A band-filling lower bound for the infinite-U Hubbard model on the Shastry–Sutherland lattice at n = 1/2

Spin-½ electrons move on an infinite two-dimensional lattice with sites A, B, C and D in each cell, and the operators c are projected so that no site is doubly occupied. Each cell's bonds, with the far end's cell offset in brackets, are of two types:
  α (sides): A–B, A–C, B–D, C–D, B–A(1,0), D–C(1,0), C–A(0,1), D–B(0,1), with t = −1
  β (dimers): A–D, B–C(1,−1), with t = −1.5
Each site has five bonds.

  H = −Σ_bonds t T_ij,

with T_ij = Σ_σ (c†_iσ c_jσ + h.c.) and n_i = n_i↑ + n_i↓. There are n = 1/2 electrons per site, or 2 per cell, and e is the ground-state energy per site. How well does Pauli's principle for the projected operators bound e?

Bounds are rounded outwards (lower ones down, upper ones up), and a tiny safety margin can shift even round values. Gaps and percentages come from the printed numbers.

All sites are equivalent, so a ground state averaged over lattice symmetries and spin rotations has ⟨n_iσ⟩ = 1/4. The projected operators obey {c_iσ, c†_jσ} = δ_ij (1 − n_i,−σ), so a level ε of the hopping matrix holds at most 3/4 of an electron of each spin. For any μ,
  e ≥ 0.5μ + 2 avg f(ε), with f = min(0, τ) and τ = (3/4)(ε − μ),
where avg is the mean over the levels.

At wave vector k the levels solve ε⁴ − (12.5 + 4 cos k₁ + 4 cos k₂)ε² − (12 + 12 cos k₁ + 12 cos k₂ + 6 cos(k₁ + k₂) + 6 cos(k₁ − k₂))ε + 9.0625 − 9 cos k₁ − 9 cos k₂ + 2 cos 2k₁ − 13 cos(k₁ + k₂) − 13 cos(k₁ − k₂) + 2 cos 2k₂ = 0. Let w sum the products of t over the walks of j steps from A to each site. By j:
    1: −1.5 on D; −1 on B(−1,0), C(0,−1), B, C. Σw² = 6.25.
    2: 6.25 on A; 2 on D(−1,−1), D(−1,0), D(0,−1), D; 1.5 on B(−1,0), B(−1,1), C(0,−1), B, C, B(0,1), C(1,−1), C(1,0); 1 on A(−1,0), A(0,−1), A(0,1), A(1,0). Σw² = 77.0625.
    3: −15.375 on D; −13.5 on 4 sites; −9 on A; −6 on D(−1,0), D(0,−1); −5.25 on 4 sites; −4.5 on 4 sites; −3 on 9 sites; −1.5 on 4 sites; −1 on 4 sites. Σw² ≈ 1403.6.
    4: 77.0625 on A; 51 on D; 42.75 on 4 sites; 42 on D(−1,0), D(0,−1); 37.5 on D(−1,−1); 33.75 on 4 sites; 29.5 on 4 sites; 13 on D(0,1), D(1,0); 12 on 4 sites; 10.5 on 4 sites; 9 on 4 sites; 8.5 on D(−1,1), D(1,−1); 6 on 4 sites; 4.5 on D(1,1); 4 on 4 sites; 3 on 8 sites; 1 on 4 sites. Σw² ≈ 30949.
The moment M_j = avg ε^j is (−1)^j w at the start, and M_2j = Σw². These and longer walks give M_1 = 0, M_2 = 6.25, M_3 = 9, M_4 = 77.0625, M_5 = 247.5, M_6 ≈ 1403.6, M_7 = 6020.4375 and M_8 ≈ 30949. Numbers marked ≈ are rounded from exact fractions, which the later steps use.

A site's |t| add up to 5.5, so x = ε/5.5 lies in [−1, 1], and any polynomial p(x) ≤ f there gives a bound. It suffices that p ≤ 0 and p ≤ τ, which exact root isolation confirms. The mean of x^j is M_j/5.5^j, shown rounded where it is long.
  μ = −0.9: τ = 0.75ε + 0.675, p = −2.136x² + 1.364x − 0.218, and −0.45 + 2(−0.218 − 2.136 × 25/121) gives e ≥ −1.7687.
  μ = −1.8: τ = 0.75ε + 1.35, p = −2.369x⁴ + 3.163x³ − 0.89x² − 0.11x − 0.004, and −0.9 + 2(−0.004 − 0.89 × 25/121 + 3.163 × 72/1331 − 2.369 × 0.084216) gives e ≥ −1.3326.
  μ = −2: τ = 0.75ε + 1.5, p = −3.396x⁶ + 7.564x⁵ − 5.202x⁴ + 0.709x³ + 0.366x² − 0.057x − 0.012, and −1 + 2(−0.012 + 0.366 × 25/121 + 0.709 × 72/1331 − 5.202 × 0.084216 + 7.564 × 0.049177 − 3.396 × 0.050708) gives e ≥ −1.2727.
For the last, with each entry rounded from its exact value:
ε | τ | f | p
−5.5 | −2.625 | −2.625 | −16.460
−4.125 | −1.594 | −1.594 | −4.108
−2.75 | −0.563 | −0.563 | −0.595
−1.375 | 0.469 | 0 | −0.014
0 | 1.500 | 0 | −0.012
1.375 | 2.531 | 0 | −0.006
2.75 | 3.563 | 0 | −0.002
4.125 | 4.594 | 0 | −0.005
5.5 | 5.625 | 0 | −0.028

Upper bounds come from trial states. Uncorrelated sites, filled at random, have energy 0. A Fermi sea with one fixed spin direction on each site (a net spin of 0.25 per site) gives e ≤ −1.0787. Separate strips holding 13/15 of the bonds, in matrix-product states of bond dimension 50, give e ≤ −1.0218. A gap is the distance from a lower bound to −1.0787, relative to the energy 1.0787 gained over the uncorrelated sites.

Higher degrees use longer walks:
highest degree allowed | μ | lower bound | gap | seconds
2 | −0.9 | −1.7687 | 64% | 0.1
4 | −1.8 | −1.3326 | 24% | 0.1
6 | −2 | −1.2727 | 18% | 0.1
8 | −2.01 | −1.2664 | 17% | 0.2
12 | −1.95 | −1.2479 | 16% | 0.3
16 | −1.88 | −1.2315 | 14% | 0.3
24 | −1.85 | −1.2255 | 14% | 0.9

Without the projection, the degree-24 bound on the free band is −1.3010, a gap of 21%. The table's last row closes 34% of that.

Anderson's bound instead spreads one cell of H − μN over equivalent terms of an operator h on the sites A00 B00 C00 D00 B01 C10, numbered from 1, and takes its lowest level over all particle numbers. Sites are named by position, so B10 is site B of cell (1,0). The best weights, at μ = −0.99, round to
  h = 1.67(T_12 + T_13)/2 + 4(T_24 + T_34)/2 + 2.33(T_45 + T_46)/2 + 2.63 T_14 + 0.37 T_56 + 1.62 n_1 + 1.61 n_4 + 0.73(n_5 + n_6)/2.
With 0, 1, 2, … electrons the lowest levels are about 0.00, −2.68, −3.016, −3.021, −3.021, −2.00, 3.96. The proved minimum gives e ≥ [−3.0211 − 0.99 × 2]/4 ≥ −1.2503. A separate certificate, not shown, has less rounded coefficients, and its own minimum over all particle numbers gives −1.2501.
Below, n varies, and new upper bounds are from mean-field states.
n | no projection | degree 24 | cluster | upper bound
1/8 | −0.3548 | −0.3543 | −0.3542 | −0.3458
1/4 | −0.6959 | −0.6918 | −0.7084 | −0.6462
1/2 | −1.3010 | −1.2255 | −1.2501 | −1.0787
3/4 | −1.7820 | −1.3824 | −1.1084 | −0.8954
7/8 | −1.9869 | −0.9453 | −0.6876 | −0.5574
The cluster beats the degree-24 bound at n = 1/8, 3/4 and 7/8.

Result: −1.2255 ≤ e ≤ −1.0787, a gap of 14%. The lower bound comes from band filling at degree 24, by a separate certificate that is not shown.